Testing whether energies add for a quadratic-plus-sextic potential in five dimensions

(a) A particle in five dimensions has H = −∇² + V with V = 2r⁶ + r²/4 (ħ²/2m = 1). E₀ is its lowest energy with angular momentum ℓ = 2. Writing ψ = r²Yf(r), with Y a spherical harmonic, makes f a radial function in 9 dimensions, with ∇²f = f″ + 8f′/r and weight r⁸. Let e₁ and e₂ be the corresponding energies with V replaced by V₁ = 2r⁶ and by V₂ = r²/4. Prove or refute the claim E₀ ≥ e₁ + e₂.
(b) As in (a), with V = 2r⁶ + r², V₁ = r² and V₂ = 2r⁶.

Bounds are rounded outwards (lower ones down, upper ones up). Percentages and bounds on e₁ + e₂ come from the rounded numbers as printed.

(a) Adding the two Hamiltonians counts the kinetic energy twice, so the claim is not automatic. For real W(r), integrating ‖f′ + Wf‖² by parts gives H = A†A + U, with A = d/dr + W and U = V + div W − W², where div W = W′ + 8W/r (it is enough to treat f that vanish near r = 0). As A†A ≥ 0, H ≥ inf U, and a number lies under U if the difference can be written with no negative term.

For V₁. With W = br² + a/r, U = 2r⁶ − b²r⁴ + (10b − 2ab)r + (7a − a²)/r², and inf U is largest near a = 0.504 and b = 2.73. For W = 27r²/10 + 11/(20r),
  div W = 27r + 77/(20r²) and W² = 729r⁴/100 + 297r/100 + 121/(400r²)
  U = 2r⁶ − 729r⁴/100 + 2403r/100 + 1419/(400r²)
  r²(U − 2213/100) = 2r⁸ − 729r⁶/100 + 2403r³/100 − 2213r²/100 + 1419/400 = (r − 5/4)²[r(r − 3/4)²(2r³ + 8r² + 324r/25 + 617/50) + (4679/3200)(r − 9/8)² + 597r/12800 + 2237/204800] + (1/2)(r − 9/8)² + 7r/10240 + 4987/819200 ≥ 0
so e₁ ≥ 2213/100 = 22.13.

For V₂. With W = ar, U = (1/4 − a²)r² + 9a, and inf U is largest near a = 0.500. For W = r/2,
  div W = 9/2 and W² = r²/4
  U = 9/2
so e₂ ≥ 9/2 = 4.5.

For V. The state f = e^(−ar²/2) has ⟨rⁿ⁺²⟩/⟨rⁿ⟩ = (n + 9)/(2a), and kinetic energy 9a/2. So ⟨H⟩ = 9a/2 + 1287/(4a³) + 9/(8a), which has a minimum near a = 3.84, and a = 4 gives E₀ ≤ 18 + 1287/256 + 9/32 = 5967/256 < 23.31.

So E₀ ≤ 23.31 < 26.63 ≤ e₁ + e₂, and the claim is false. Numerically (uncertified) e₁ ≈ 22.479, e₂ ≈ 4.500 and E₀ ≈ 22.785, so the sum is off by 18% of the height above the bottom of the well.

(b) For V₁. With W = ar, U = (1 − a²)r² + 9a, and inf U is largest near a = 1.00. For W = r,
  div W = 9 and W² = r²
  U = 9
so e₁ ≥ 9.

For V₂. With W = ar, U = 2r⁶ − a²r² + 9a, and inf U is largest near a = 3.32. For W = 7r/2,
  div W = 63/2 and W² = 49r²/4
  U = 2r⁶ − 49r²/4 + 63/2
  U − 99/5 = 2r⁶ − 49r²/4 + 117/10 = 2r²(r² − 3/2)² + 6(r² − 67/48)² + 19/1920 ≥ 0
so e₂ ≥ 99/5 = 19.8.

For V. The state f = e^(−ar²/2) has ⟨rⁿ⁺²⟩/⟨rⁿ⟩ = (n + 9)/(2a), and kinetic energy 9a/2. So ⟨H⟩ = 9a/2 + 1287/(4a³) + 9/(2a), which has a minimum near a = 3.89, and a = 4 gives E₀ ≤ 18 + 1287/256 + 9/8 = 6183/256 < 24.16.

So E₀ ≤ 24.16 < 28.80 ≤ e₁ + e₂, and the claim is false. Numerically (uncertified) e₁ ≈ 9.000, e₂ ≈ 22.479 and E₀ ≈ 23.692, so the sum is off by 33% of the height above the bottom of the well.